Sharing out the kinetic energy in HeH₃⁴⁺ as a piece of the face-centred cubic lattice

Nuclei 1–4, of charges 1, 2, 1, 1, are fixed at (0,1,0), (1,0,0), (1,2,0) and (2,2,1), in units of 1/√2. An electron in ℝ³, at distances r₁, …, r₄ from them, has H = −½Δ − 1/r₁ − 2/r₂ − 1/r₃ − 1/r₄ in atomic units. How well do fragments of fewer than 4 nuclei bound its ground energy E from below?

Bounds are rounded outwards (lower ones down, upper ones up). Gaps, and the percentages of them closed, come from the printed bounds.

The point group is C₁, and no two sites are equivalent. The distances are
site | to 1 | to 2 | to 3 | to 4
1 | 0 | 1 | 1 | 1.73
2 | 1 | 0 | 1.41 | 1.73
3 | 1 | 1.41 | 0 | 1
4 | 1.73 | 1.73 | 1 | 0

If H is an average of Hamiltonians with charges on fewer sites, E is at least the average of their ground energies, since H's ground state is a trial state for each of these fragments. Single atoms do best with charge 5 each and the weights 1/5, 2/5, 1/5 and 1/5, which gives E ≥ −12.5. For more sites, a search with linear programs picks weights, and charges in steps of 0.5. Pairs are certified in spheroidal coordinates, larger fragments by Birman–Schwinger.

With nearest-neighbour pairs:
−½Δ − 1.5/r₁ − 3/r₂ (sites 1 apart) ≥ −6.065, weight 2/3
−½Δ − 3/r₃ − 3/r₄ (sites 1 apart) ≥ −8.199, weight 1/3
The charges add up: (2/3)(1.5) = 1 on {1}; (2/3)(3) = 2 on {2}; (1/3)(3) = 1 on {3}; (1/3)(3) = 1 on {4}. So E ≥ −(2/3)(6.065) − (1/3)(8.199) ≥ −6.777.

With all pairs:
−½Δ − 2.5/r₁ − 2.5/r₂ (sites 1 apart) ≥ −6.212, weight 1/5
−½Δ − 2.5/r₁ − 2.5/r₄ (sites 1.73 apart) ≥ −4.805, weight 1/5
−½Δ − 2.5/r₂ − 2.5/r₃ (sites 1.41 apart) ≥ −5.267, weight 2/5
−½Δ − 2.5/r₂ − 2.5/r₄ (sites 1.73 apart) ≥ −4.805, weight 1/5
The charges add up: (1/5)(2.5) + (1/5)(2.5) = 1 on {1}; (1/5)(2.5) + (2/5)(2.5) + (1/5)(2.5) = 2 on {2}; (2/5)(2.5) = 1 on {3}; (1/5)(2.5) + (1/5)(2.5) = 1 on {4}. So E ≥ −(1/5)(6.212) − (1/5)(4.805) − (2/5)(5.267) − (1/5)(4.805) ≥ −5.272.

With triples:
−½Δ − 1/r₁ − 2/r₂ − 1.5/r₃ (sites 1, 1, 1.41 apart) ≥ −4.319, weight 1/5
−½Δ − 1/r₁ − 2/r₂ − 2/r₃ ≥ −4.918, weight 1/5
−½Δ − 1.5/r₁ − 2/r₂ − 2/r₄ (sites 1, 1.73, 1.73 apart) ≥ −4.922, weight 2/5
−½Δ − 2/r₂ − 1.5/r₃ − 1/r₄ (sites 1.41, 1.73, 1 apart) ≥ −3.916, weight 1/5
The charges add up: (1/5)(1) + (1/5)(1) + (2/5)(1.5) = 1 on {1}; (1/5)(2) + (1/5)(2) + (2/5)(2) + (1/5)(2) = 2 on {2}; (1/5)(1.5) + (1/5)(2) + (1/5)(1.5) = 1 on {3}; (2/5)(2) + (1/5)(1) = 1 on {4}. So E ≥ −(1/5)(4.319) − (1/5)(4.918) − (2/5)(4.922) − (1/5)(3.916) ≥ −4.600.

All 4 nuclei together, with 9 Sturmian shells each, give −4.505 ≤ E ≤ −4.482 in 2.0 s. Gaps are measured from −4.482.
fragments | site sets tried | lower | gap/(−E) | previous gap closed | added time
atoms | 4 | −12.5 | 179% | – | –
nearest-neighbour pairs | 3 | −6.777 | 51% | 71% | 0.2 s
all pairs | 6 | −5.272 | 18% | 66% | 0.1 s
triples | 4 | −4.600 | 2.6% | 85% | 13 s

By weight, the chosen pairs are 1.46 apart, against 1.31 over all 6 pairs. Searching again without one pair takes −5.272 to −6.150 for {2,3}, −5.864 for {2,4}, −5.818 for {1,2} and −5.461 for {1,4}. The pair bound lets each fragment choose its own state, with these uncertified moments:
state | ⟨−½Δ⟩ | ⟨1/r⟩ at 1 | ⟨1/r⟩ at 2 | ⟨1/r⟩ at 3 | ⟨1/r⟩ at 4
{1,2}, charges 2.5, 2.5 | 3.26 | 1.89 | 1.89 | – | –
{1,4}, charges 2.5, 2.5 | 2.73 | 1.51 | – | – | 1.51
{2,3}, charges 2.5, 2.5 | 2.80 | – | 1.61 | 1.61 | –
{2,4}, charges 2.5, 2.5 | 2.73 | – | 1.51 | – | 1.51
all 4 | 2.0 | 1.22 | 1.78 | 0.962 | 0.693
On average they pay 2.86 of kinetic energy for 8.13 of attraction, where the real state pays 2.0 for 6.5.

The nuclei repel by at least 7.146, so the −6.777 from nearest-neighbour pairs, unlike the atoms' bound, puts this geometry above −2, the energy of He⁺ and 3 distant bare nuclei.